Density-matrix bounds for H₃PNH₂⁺ as its N–H bonds stretch, (8e, 8o)

The model geometry is Cs, with these bond lengths in Å: P–N 1.63; N–H1, N–H2 1.01; P–H3 1.41; P–H4, P–H5 1.40. Angles: H3–P–N 118°, H4–P–N 109°, H1–N–P 122°. Dihedrals: H3–P–N–H1 82°, H4–P–N–H1 −39°, H5–P–N–H1 −157°. From there N–H1 and N–H2 are set to r = 0.9, 1.01, 1.2, 1.5, 1.7, 2 and 2.5 Å, the pieces moving rigidly. At each point H is the Coulomb Hamiltonian of 8 electrons in the 8 natural orbitals of a ¹A′ CASSCF/def2-SVP solution, with 9 inner orbitals (8 a′, 1 a″) kept full. This finite model is defined by its integrals in double precision, and its lower bounds say nothing about the continuum.

Orbitals at 1.01 Å (Cs labels; main atomic weights):
1 (a′): σ(N–H); H1/H2 1s 26%, N 2s 26%, N 2p 23%
2 (a″): mixed; N 2p 54%, H1/H2 1s 27%
3 (a′): σ(P–H4, P–H5); H4/H5 1s 35%, P 3p 21%, N 2p 14%
4 (a″): σ(P–H4, P–H5); H4/H5 1s 44%, P 3p 36%
5 (a′): σ*(P–H4, P–H5); H4/H5 1s 52%, P 3s 25%
6 (a″): σ*(P–H4, P–H5); H4/H5 1s 46%, P 3p 42%
7 (a″): σ*(N–H); H1/H2 1s 56%, N 2p 33%
8 (a′): σ*(N–H); H1/H2 1s 57%, N 2s 21%

E(r) is H's lowest singlet eigenvalue, in millihartree (mEh) from −397.698 hartree. The correlation energy will mean its depth below the restricted Hartree–Fock solution of H that is reached from Φ, the closed-shell determinant of these orbitals with most weight in that state. How do the lower bounds hold up along this path, and do MP2 or coupled cluster fall below them?

Energy bounds are rounded outwards (lower ones down, upper ones up), and MP2, CCSD and CCSD(T) energies towards E. The bounds' gaps, and the percentages that follow, come from the printed numbers.

⟨H⟩ is linear in the one- and two-electron density matrices (the moments), so its minimum under conditions that every state obeys is a lower bound, here certified in interval arithmetic. The minimizing moments are called the optimum. With annihilators a, occupations n = a†a and their total N, ⟨B†B⟩ ≥ 0 for any linear combination B of monomials aa (D), a†a† (Q) or a†a (G). For aaa (T1) or a†aa (T2), the three-electron terms cancel in ⟨B†B + BB†⟩ ≥ 0. The moments are spin-invariant, and obey the sum rules ⟨X(N − 8)⟩ = ⟨XS_z⟩ = 0 for X = 1 or a†a.

Full CI gives the trial state Ψ (¹A′), which is numerically exact, so the gaps below are the lower bounds' own slack.
r | natural occupations | weight of Φ | correlation energy | E ≤
0.9 Å | 1.99 1.99 1.98 1.98 0.02 0.02 0.01 0.01 | 0.97 | 62.0 | −36.560
1.01 Å | 1.99 1.98 1.98 1.98 0.02 0.02 0.02 0.02 | 0.96 | 68.1 | −68.037
1.2 Å | 1.98 1.98 1.97 1.97 0.03 0.03 0.02 0.02 | 0.95 | 80.5 | −31.961
1.5 Å | 1.98 1.98 1.94 1.92 0.07 0.07 0.02 0.02 | 0.91 | 105 | 87.854
1.7 Å | 1.98 1.98 1.90 1.87 0.12 0.11 0.02 0.02 | 0.87 | 127 | 162.529
2 Å | 1.98 1.98 1.69 1.67 0.36 0.28 0.02 0.02 | 0.69 | 190 | 238.393
2.5 Å | 1.98 1.98 1.34 1.11 0.89 0.66 0.02 0.02 | 0.32 | 309 | 260.923

Lower bounds, with each gap as a share of the correlation energy:
r | DQ | DQG | DQG+T1 | DQG+T1+T2
0.9 Å | −139.0 (165%) | −38.99 (3.9%) | −36.947 (0.62%) | −36.588 (0.045%)
1.01 Å | −193.0 (183%) | −70.92 (4.2%) | −68.544 (0.74%) | −68.074 (0.054%)
1.2 Å | −471 (545%) | −35.79 (4.8%) | −32.796 (1.0%) | −32.033 (0.089%)
1.5 Å | −612 (667%) | 81.92 (5.7%) | 86.198 (1.6%) | 87.676 (0.17%)
1.7 Å | −605 (604%) | 154.71 (6.2%) | 160.13 (1.9%) | 162.225 (0.24%)
2 Å | −532 (405%) | 227.42 (5.8%) | 235.16 (1.7%) | 237.851 (0.29%)
2.5 Å | −446 (229%) | 255.05 (1.9%) | 259.456 (0.47%) | 260.761 (0.052%)
mean seconds | 0.1 | 0.2 | 0.6 | 4.5

Next is the DQG optimum, uncertified. An eigenvalue is the least value of a condition's mean square over B with coefficients of norm 1 (– if above −10⁻⁵).
r | DQG gap | largest difference from Ψ's occupations | T1 eigenvalue | T2 eigenvalue | gap closed by T1
0.9 Å | 2.43 | 0.0018 | −0.0047 | −0.011 | 84%
1.01 Å | 2.883 | 0.0020 | −0.0061 | −0.014 | 82%
1.2 Å | 3.829 | 0.0032 | −0.0068 | −0.015 | 78%
1.5 Å | 5.934 | 0.0075 | −0.0069 | −0.013 | 72%
1.7 Å | 7.819 | 0.011 | −0.011 | −0.018 | 69%
2 Å | 10.973 | 0.012 | −0.030 | −0.045 | 71%
2.5 Å | 5.873 | 0.057 | −0.043 | −0.069 | 75%

At 1.01 Å, Ψ has the leading weights |22220000⟩ 0.965, |22111100⟩ 0.0058, |11220011⟩ 0.0040 (digits are occupations of that point's natural orbitals, in order). The DQG optimum violates T1, for example on orbitals 4 [σ(P–H4, P–H5)], 5, 6 [σ*(P–H4, P–H5)] and 8 [σ*(N–H)]. Take B₁ = a₈↑a₆↓a₆↑, B₂ = a₈↑a₅↓a₅↑ and B₃ = a₈↑a₄↓a₄↑ (braces are anticommutators).
rounded mean of | Ψ | DQG
{B₁†, B₁} = n₆↑n₆↓n₈↑ + (1−n₆↑)(1−n₆↓)(1−n₈↑) = 1 − n₆↑ − n₆↓ − n₈↑ + n₆↑n₆↓ + n₆↑n₈↑ + n₆↓n₈↑ | 0.9787 | 0.9910
{B₂†, B₂} = n₅↑n₅↓n₈↑ + (1−n₅↑)(1−n₅↓)(1−n₈↑) | 0.9771 | 0.9867
{B₃†, B₃} = n₄↑n₄↓n₈↑ + (1−n₄↑)(1−n₄↓)(1−n₈↑) | 0.0121 | 0.0034
{B₁†, B₂} = [n₈↑ + (1−n₈↑)]a†₆↑a†₆↓a₅↓a₅↑ = a†₆↑a†₆↓a₅↓a₅↑ | 0.0048 | 0.0051
{B₁†, B₃} = [n₈↑ + (1−n₈↑)]a†₆↑a†₆↓a₄↓a₄↑ = a†₆↑a†₆↓a₄↓a₄↑ | −0.0489 | −0.0584
{B₂†, B₃} = [n₈↑ + (1−n₈↑)]a†₅↑a†₅↓a₄↓a₄↑ = a†₅↑a†₅↓a₄↓a₄↑ | −0.0476 | −0.0462
For B = B₁ + B₂ + 14B₃, the last column gives ⟨B†B + BB†⟩ = 0.9910 + 0.9867 + 196×0.0034 + 2×0.0051 − 28×0.0584 − 28×0.0462 = −0.2745, against 1.6350 in Ψ. Alone, this 3×3 block gains next to nothing.

That optimum also violates T2, for example on orbitals 4 [σ(P–H4, P–H5)], 6 [σ*(P–H4, P–H5)] and 8 [σ*(N–H)]. Take B₁ = a†₈↓a₄↓a₄↑ and B₂ = a†₈↓a₆↓a₆↑.
rounded mean of | Ψ | DQG
{B₁†, B₁} = n₄↑n₄↓(1−n₈↓) + (1−n₄↑)(1−n₄↓)n₈↓ = n₈↓ + n₄↑n₄↓ − n₄↑n₈↓ − n₄↓n₈↓ | 0.9760 | 0.9886
{B₂†, B₂} = n₆↑n₆↓(1−n₈↓) + (1−n₆↑)(1−n₆↓)n₈↓ | 0.0123 | 0.0022
{B₁†, B₂} = [(1−n₈↓) + n₈↓]a†₄↑a†₄↓a₆↓a₆↑ = a†₄↑a†₄↓a₆↓a₆↑ | −0.0489 | −0.0584
In the last column the cross term's size exceeds the Cauchy–Schwarz limit √(0.9886×0.0022) = 0.0466. For B = B₁ + 13B₂, ⟨B†B + BB†⟩ = 0.9886 + 169×0.0022 − 26×0.0584 = −0.1580, against 1.7833 in Ψ. Alone, this 2×2 block gains next to nothing.

At 2 Å, where the DQG gap is largest in mEh, Ψ has the leading weights |22220000⟩ 0.688, |22111100⟩ 0.118, |22202000⟩ 0.075. The DQG optimum violates T2, for example on orbitals 3, 4 [σ(N–H)] and 6 [σ*(N–H)]. Take B₁ = a†₃↓a₆↑a₄↑ and B₂ = a†₄↓a₆↑a₃↑.
rounded mean of | Ψ | DQG
{B₁†, B₁} = (1−n₃↓)n₄↑n₆↑ + n₃↓(1−n₄↑)(1−n₆↑) = n₃↓ − n₃↓n₄↑ − n₃↓n₆↑ + n₄↑n₆↑ | 0.130 | 0.131
{B₂†, B₂} = n₃↑(1−n₄↓)n₆↑ + (1−n₃↑)n₄↓(1−n₆↑) | 0.024 | −0.002
{B₁†, B₂} = −[n₆↑ + (1−n₆↑)]a†₄↑a†₄↓a₃↓a₃↑ = −a†₄↑a†₄↓a₃↓a₃↑ | −0.053 | −0.057
The last column's −0.002 for B₂ is already impossible, and the cross term makes it worse. For B = B₁ + 2B₂, ⟨B†B + BB†⟩ = 0.131 − 4×0.002 − 4×0.057 = −0.105, against 0.014 in Ψ. Alone, this 2×2 block gives E ≥ 228.14, closing 6.6% of the gap.

That optimum also violates T1, for example on orbitals 3, 4 [σ(N–H)] and 5 [σ*(N–H)]. Take B₁ = a₅↑a₃↓a₃↑ and B₂ = a₅↑a₄↓a₄↑.
rounded mean of | Ψ | DQG
{B₁†, B₁} = n₃↑n₃↓n₅↑ + (1−n₃↑)(1−n₃↓)(1−n₅↑) = 1 − n₃↑ − n₃↓ − n₅↑ + n₃↑n₃↓ + n₃↑n₅↑ + n₃↓n₅↑ | 0.130 | 0.129
{B₂†, B₂} = n₄↑n₄↓n₅↑ + (1−n₄↑)(1−n₄↓)(1−n₅↑) | 0.023 | −0.001
{B₁†, B₂} = [n₅↑ + (1−n₅↑)]a†₃↑a†₃↓a₄↓a₄↑ = a†₃↑a†₃↓a₄↓a₄↑ | 0.053 | 0.057
The last column's −0.001 for B₂ is already impossible, and the cross term makes it worse. For B = B₁ − 2B₂, ⟨B†B + BB†⟩ = 0.129 − 4×0.001 − 4×0.057 = −0.103, against 0.010 in Ψ. Alone, this 2×2 block gives E ≥ 228.09, closing 6.1% of the gap.

At 2.5 Å, Ψ has the leading weights |22220000⟩ 0.319, |22202000⟩ 0.226, |22111100⟩ 0.220. The DQG optimum violates T1, for example on orbitals 3 [σ(N–H)] and 4, 5 [nonbonding]. Take B₁ = a₅↑a₃↓a₃↑ and B₂ = a₅↑a₄↓a₄↑.
rounded mean of | Ψ | DQG
{B₁†, B₁} = n₃↑n₃↓n₅↑ + (1−n₃↑)(1−n₃↓)(1−n₅↑) = 1 − n₃↑ − n₃↓ − n₅↑ + n₃↑n₃↓ + n₃↑n₅↑ + n₃↓n₅↑ | 0.346 | 0.283
{B₂†, B₂} = n₄↑n₄↓n₅↑ + (1−n₄↑)(1−n₄↓)(1−n₅↑) | 0.001 | 0.003
{B₁†, B₂} = [n₅↑ + (1−n₅↑)]a†₃↑a†₃↓a₄↓a₄↑ = a†₃↑a†₃↓a₄↓a₄↑ | 0.019 | 0.085
For B = B₁ − 3B₂, the last column gives ⟨B†B + BB†⟩ = 0.283 + 9×0.003 − 6×0.085 = −0.200, against 0.241 in Ψ. Alone, this 2×2 block, the better of two tried, gives E ≥ 255.16, closing 1.9% of the gap.

MP2, CCSD (iterated from the CISD amplitudes) and CCSD(T) are floating-point values for the same H, on the restricted Hartree–Fock solution that Φ relaxes to. A value below a lower bound is marked with the first rung that shows it. A – means that the method was not run, the reference being too poor, or did not converge. Unmarked values lie above E.
r | HOMO–LUMO gap (hartree) | MP2 | CCSD | CCSD(T)
0.9 Å | 1.10 | −18.8 | −36.506 | −36.535
1.01 Å | 1.09 | −47.9 | −67.964 | −68.000
1.2 Å | 1.04 | −7.0 | −31.814 | −31.878
1.5 Å | 0.73 | 123.2 | 88.38 | 88.15
1.7 Å | 0.57 | 207.8 | 163.81 | 163.10
2 Å | 0.37 | 319.2 | 242.5 | 236.44 < DQG+T1+T2
2.5 Å | 0.17 | 423.8 | – | –
CCSD(T) is below this H's exact energy at 2 Å, by at least 237.851 − 236.44 = 1.411 mEh (0.74% of the correlation energy).

One point's lower bound and another's upper bound enclose E(2.5 Å) − E(1.01 Å), which the trial energies put at 328.96.
conditions | at least | at most | width over that
DQG | 255.05 − (−68.037) = 323.087 | 260.923 − (−70.92) = 331.843 | 2.7%
DQG+T1 | 259.456 − (−68.037) = 327.493 | 260.923 − (−68.544) = 329.467 | 0.60%
DQG+T1+T2 | 260.761 − (−68.037) = 328.798 | 260.923 − (−68.074) = 328.997 | 0.060%
DQG proves that 1.01 Å is the lowest of these points in this orbital space, whereas DQ cannot rule out 0.9 Å, 1.2 Å, 1.5 Å, 1.7 Å, 2 Å or 2.5 Å.